Ising asymmetric ladder, with J₁, J₂, J₃ and h

Each cell of an infinite asymmetric ladder has spins a and b, each ±1. A prime marks a spin of the previous cell. The energy is the sum over cells of w = J₁ab + J₂aa′ + J₃bb′ − h(a + b). Bound the least energy per cell, E₀, over all sequences, for (J₁, J₂, J₃, h) = (2, −2, 2, 1), (4, 1, −6, 1) and (1, 2, 2, 2).

Write a cell (a, b) as U = ++, X = +−, Y = −+ or D = −−. A sequence is a walk v → v′ on 4 states, the last cell, and w(x) is the cost of appending x. For any function u, u(v′) − u(v) telescopes, so E₀ ≥ min [w + u(v′) − u(v)] over all steps. Any cycle's mean cost is an upper bound, and the best u reaches the minimum mean cycle.

For (2, −2, 2, 1), no step is cheaper than appending X to U, so E₀ ≥ −2 − 2 − 2 = −6. Let fₖ(v) = min [w + fₖ₋₁(v′)], with f₀ = 0, be the least cost of k steps from v.

v | w(U) | w(X) | w(Y) | w(D) | f₁ | f₂ | f₃ | f₄
U | 0 | −6 | 2 | 4 | −6 | −10 | −16 | −20
X | −4 | −2 | −2 | 8 | −4 | −10 | −14 | −20
Y | 4 | −2 | −2 | 0 | −2 | −6 | −12 | −16
D | 0 | 2 | −6 | 4 | −6 | −8 | −12 | −18

Cutting the walk into free pieces of k steps gives E₀ ≥ min fₖ/k = −6, −5, −16/3, −5. Karp's algorithm finds the cycle (UX), which gives E₀ ≤ −5, leaving gaps of 10%, 0, 3.3%, 0. Gaps are relative to the full range of the energy per cell, from the minimum to the maximum mean cycle, 10. Take u = min [fₖ + 5k] over k = 0 to 4. Then no excess Δ = w + u(v′) − u(v) + 5 is negative:

v | u | Δ(U) | Δ(X) | Δ(Y) | Δ(D)
U | −1 | 5 | 0 | 8 | 9
X | 0 | 0 | 3 | 3 | 12
Y | 0 | 8 | 3 | 3 | 4
D | −1 | 5 | 8 | 0 | 9

Δ vanishes along X → U → X, which repeats (UX), so E₀ = J₂ − J₃ − h = −5. No other cycle ties. A cheapest fault, …(UX) X (UX)…, pays 3 on X → X. Now vary h ≥ 0 alone. As E₀ is concave, certificates at the crossings and limits (not shown) prove the whole table.

a ground state | E₀ | range
(UX) | −4 − h | 0 ≤ h ≤ 6
(U) | 2 − 2h | h ≥ 6

For (4, 1, −6, 1), no step is cheaper than appending Y to U, so E₀ ≥ −4 − 1 − 6 = −11.

v | w(U) | w(X) | w(Y) | w(D) | f₁ | f₂ | f₃ | f₄
U | −3 | 3 | −11 | 11 | −11 | −20 | −29 | −38
X | 9 | −9 | 1 | −1 | −9 | −18 | −27 | −36
Y | −5 | 1 | −9 | 13 | −9 | −18 | −27 | −36
D | 7 | −11 | 3 | 1 | −11 | −20 | −29 | −38

So E₀ ≥ min fₖ/k = −11, −10, −29/3, −19/2. Karp's algorithm finds the cycle (X), which gives E₀ ≤ −9, leaving gaps of 11%, 5.6%, 3.7%, 2.8%. Gaps are relative to the full range, 18. Take u = min [fₖ + 9k] over k = 0 to 4. Then no excess Δ = w + u(v′) − u(v) + 9 is negative:

v | u | Δ(U) | Δ(X) | Δ(Y) | Δ(D)
U | −2 | 6 | 14 | 0 | 20
X | 0 | 16 | 0 | 10 | 6
Y | 0 | 2 | 10 | 0 | 20
D | −2 | 16 | 0 | 14 | 10

Δ vanishes along X → X, which repeats (X), so E₀ = J₂ + J₃ − J₁ = −9. The only other such cycle, (Y), shares no state with it, so there is no residual entropy. Now vary h ≥ 0 alone.

a ground state | E₀ | range
(X) | −9 | 0 ≤ h ≤ 2
(UY) | −7 − h | 2 ≤ h ≤ 6
(U) | −1 − 2h | h ≥ 6

For (1, 2, 2, 2), no step is cheaper than appending U to D, so E₀ ≥ 1 − 2 − 2 − 4 = −7.

v | w(U) | w(X) | w(Y) | w(D) | f₁ | f₂ | f₃ | f₄
U | 1 | −1 | −1 | 1 | −1 | −6 | −11 | −16
X | −3 | 3 | −5 | 5 | −5 | −10 | −15 | −20
Y | −3 | −5 | 3 | 5 | −5 | −10 | −15 | −20
D | −7 | −1 | −1 | 9 | −7 | −8 | −13 | −18

So E₀ ≥ min fₖ/k = −7, −5, −5, −5. Karp's algorithm finds the cycle (XY), which gives E₀ ≤ −5, leaving gaps of 14%, 0, 0, 0. Gaps are relative to the full range, 14. Take u = min [fₖ + 5k] over k = 0 to 4. Then no excess Δ = w + u(v′) − u(v) + 5 is negative:

v | u | Δ(U) | Δ(X) | Δ(Y) | Δ(D)
U | 0 | 6 | 4 | 4 | 4
X | 0 | 2 | 8 | 0 | 8
Y | 0 | 2 | 0 | 8 | 8
D | −2 | 0 | 6 | 6 | 14

Δ vanishes along Y → X → Y, which repeats (XY), so E₀ = −J₁ − J₂ − J₃ = −5. No other cycle ties. A cheapest fault, …(XY) UY (XY)…, pays 2 on Y → U and 4 on U → Y, or 6 in all. Now vary h ≥ 0 alone.

a ground state | E₀ | range
(XY) | −5 | 0 ≤ h ≤ 5
(U) | 5 − 2h | h ≥ 5